A one-dimensional mixture of three Bose gases and two Fermi gases with contact repulsion

Spinless particles fill an infinite line, with ħ = 1, total density 1 and pair potentials λc δ(x − x′). We bound the ground-state energy per particle, E, at λ = 0.05, 0.2, 1 and 10.

Species | Density | Mass | c with A | c with B | c with C | c with D | c with E
A (boson) | 0.3 | 1 | 8 | 3 | 2 | 3 | 3
B (boson) | 0.3 | 5 | 3 | 6 | 1 | 0 | 0
C (boson) | 0.1 | 2 | 2 | 1 | 4 | 1 | 3
D (fermion) | 0.1 | 1 | 3 | 0 | 1 | – | 1
E (fermion) | 0.2 | 1.25 | 3 | 0 | 3 | 1 | –

Bounds on E and e(γ) are rounded outwards (lower ones down, upper ones up). Gaps come from the printed numbers.

A Lieb–Liniger gas of density n, inverse mass μ and coupling g has the energy density μn³e(γ)/2, with γ = g/(μn). Here e rises from γ at weak coupling to π²/3, and is enclosed from its integral equation, at the unrounded γ. The lowest state of any symmetry is bosonic, so this is a lower bound for any set of species that share μ and g. Split H into such pieces, where the μ's of those that hold a species add to at most its 1/mass, and the g's of those that hold a pair to at most its λc. The pieces' energies add to a lower bound. Like fermions never meet, so their coupling counts as ∞.

λ | Piece | n | μ | g | γ | e(γ) ≥ | Energy
0.05 | ACDE | 0.7 | 0.11 | 0.05 | 0.649 | 0.4542 | 0.00857
0.05 | ACE | 0.6 | 0.1 | 0.05 | 0.833 | 0.5547 | 0.00599
0.05 | AB | 0.6 | 0.16 | 0.15 | 1.56 | 0.8874 | 0.01533
0.05 | AD | 0.4 | 0.56 | 0.1 | 0.446 | 0.3326 | 0.00596
0.05 | AE | 0.5 | 0.07 | 0.05 | 1.43 | 0.8327 | 0.00364
0.05 | BC | 0.4 | 0.025 | 0.05 | 5.00 | 1.768 | 0.00141
0.05 | CE | 0.3 | 0.031 | 0.05 | 5.38 | 1.828 | 0.00077
0.05 | B | 0.3 | 0.015 | 0.1 | 22.2 | 2.773 | 0.00056
0.05 | D | 0.1 | 0.33 | ∞ | ∞ | 3.289 | 0.00054
0.05 | E | 0.2 | 0.489 | ∞ | ∞ | 3.289 | 0.00643
So E ≥ 0.0492.
0.2 | ACDE | 0.7 | 0.21 | 0.2 | 1.36 | 0.8040 | 0.0290
0.2 | ABC | 0.7 | 0.081 | 0.2 | 3.53 | 1.481 | 0.0206
0.2 | AB | 0.6 | 0.119 | 0.4 | 5.60 | 1.862 | 0.0239
0.2 | AD | 0.4 | 0.29 | 0.4 | 3.45 | 1.463 | 0.0136
0.2 | AE | 0.5 | 0.3 | 0.4 | 2.67 | 1.260 | 0.0236
0.2 | CE | 0.3 | 0.206 | 0.4 | 6.47 | 1.979 | 0.0055
0.2 | D | 0.1 | 0.5 | ∞ | ∞ | 3.289 | 0.0008
0.2 | E | 0.2 | 0.084 | ∞ | ∞ | 3.289 | 0.0011
So E ≥ 0.118. Unused coupling: BB 0.6.
1 | ACDE | 0.7 | 0.33 | 1 | 4.33 | 1.649 | 0.0933
1 | ABC | 0.7 | 0.057 | 0.48 | 12.0 | 2.436 | 0.0238
1 | ACE | 0.6 | 0.113 | 0.516 | 7.61 | 2.107 | 0.0257
1 | AB | 0.6 | 0.143 | 2.52 | 29.4 | 2.885 | 0.0446
1 | AD | 0.4 | 0.075 | 2 | 66.7 | 3.101 | 0.0074
1 | AE | 0.5 | 0.282 | 1.484 | 10.5 | 2.346 | 0.0413
1 | D | 0.1 | 0.595 | ∞ | ∞ | 3.289 | 0.0010
1 | E | 0.2 | 0.075 | ∞ | ∞ | 3.289 | 0.0010
So E ≥ 0.238. Unused coupling: AC 0.004, BB 3, BC 0.52, CC 2.004, CE 1.484.
10 | ACDE | 0.7 | 0.34 | 5 | 21.0 | 2.747 | 0.1602
10 | ABC | 0.7 | 0.16 | 10 | 89.3 | 3.147 | 0.0864
10 | ADE | 0.6 | 0.46 | 5 | 18.1 | 2.674 | 0.1328
10 | AB | 0.6 | 0.038 | 20 | 877 | 3.274 | 0.0134
10 | A | 0.3 | 0.002 | 40 | 66700 | 3.288 | 0.0001
10 | B | 0.3 | 0.002 | 30 | 50000 | 3.288 | 0.0001
10 | D | 0.1 | 0.2 | ∞ | ∞ | 3.289 | 0.0003
So E ≥ 0.393. Unused coupling: AC 5, AD 20, AE 20, CC 25, CD 5, CE 25.

From above, a group of species shares one Lieb–Liniger wavefunction, with μ averaged over its particles and g over its pairs. Groups that overlap are independent, and add the mean field λc n n′ for each two of their species. Separate domains divide the line; n is then the density inside one, and its energy is weighted by its share.

λ | Group | Domain (share) | n | μ | g | γ | e(γ) ≤ | Energy
0.05 | A | 1 (1) | 0.3 | 1 | 0.4 | 1.33 | 0.7925 | 0.01070
0.05 | B | 1 (1) | 0.3 | 0.2 | 0.3 | 5.00 | 1.769 | 0.00478
0.05 | C | 1 (1) | 0.1 | 0.5 | 0.2 | 4.00 | 1.585 | 0.00040
0.05 | D | 1 (1) | 0.1 | 1 | ∞ | ∞ | 3.290 | 0.00165
0.05 | E | 1 (1) | 0.2 | 0.8 | ∞ | ∞ | 3.290 | 0.01053
Mean field adds 0.03600, so E ≤ 0.0641.
0.2 | A | 1 (0.48) | 0.625 | 1 | 1.6 | 2.56 | 1.230 | 0.0721
0.2 | C | 1 (0.48) | 5/24 | 0.5 | 0.8 | 7.68 | 2.115 | 0.0023
0.2 | B | 2 (0.52) | 15/26 | 0.2 | 1.2 | 10.4 | 2.339 | 0.0234
0.2 | D | 2 (0.52) | 5/26 | 1 | ∞ | ∞ | 3.290 | 0.0061
0.2 | E | 2 (0.52) | 5/13 | 0.8 | ∞ | ∞ | 3.290 | 0.0389
Mean field adds 0.0327, so E ≤ 0.176.
1 | AC | 1 (0.56) | 5/7 | 0.875 | 5.5 | 8.80 | 2.219 | 0.1981
1 | B | 2 (0.44) | 15/22 | 0.2 | 6 | 44.0 | 3.011 | 0.0420
1 | D | 2 (0.44) | 5/22 | 1 | ∞ | ∞ | 3.290 | 0.0085
1 | E | 2 (0.44) | 5/11 | 0.8 | ∞ | ∞ | 3.290 | 0.0544
Mean field adds 0.0455, so E ≤ 0.349.
10 | A | 1 (0.44) | 15/22 | 1 | 80 | 117 | 3.181 | 0.2218
10 | B | 2 (0.45) | 2/3 | 0.2 | 60 | 450 | 3.261 | 0.0435
10 | DE | 2 (0.45) | 2/3 | 13/15 | ∞ | ∞ | 3.290 | 0.1901
10 | C | 3 (0.11) | 10/11 | 0.5 | 40 | 88.0 | 3.146 | 0.0650
So E ≤ 0.521.

Method | λ = 0.05 | λ = 0.2 | λ = 1 | λ = 10
E ≥, pieces of one species (0.05 s per λ) | 0.0280 | 0.044 | 0.059 | 0.065
E ≥, pieces of up to two species (0.2 s) | 0.0443 | 0.100 | 0.178 | 0.233
E ≥, pieces of up to three species (0.2 s) | 0.0487 | 0.116 | 0.230 | 0.365
E ≥, pieces of up to four species (0.2 s) | 0.0492 | 0.118 | 0.238 | 0.393
E ≥, pieces of up to five species (0.3 s) | 0.0492 | 0.118 | 0.238 | 0.393
E ≤, all independent | 0.0641 | 0.189 | 0.780 | 7.266
E ≤, one group | 1.1022 | 1.103 | 1.103 | 1.103
E ≤, all apart | 0.2550 | 0.479 | 0.786 | 0.955
E ≤, best grouping | 0.0641 | 0.176 | 0.349 | 0.521
best gap/upper bound | 23% | 33% | 32% | 25%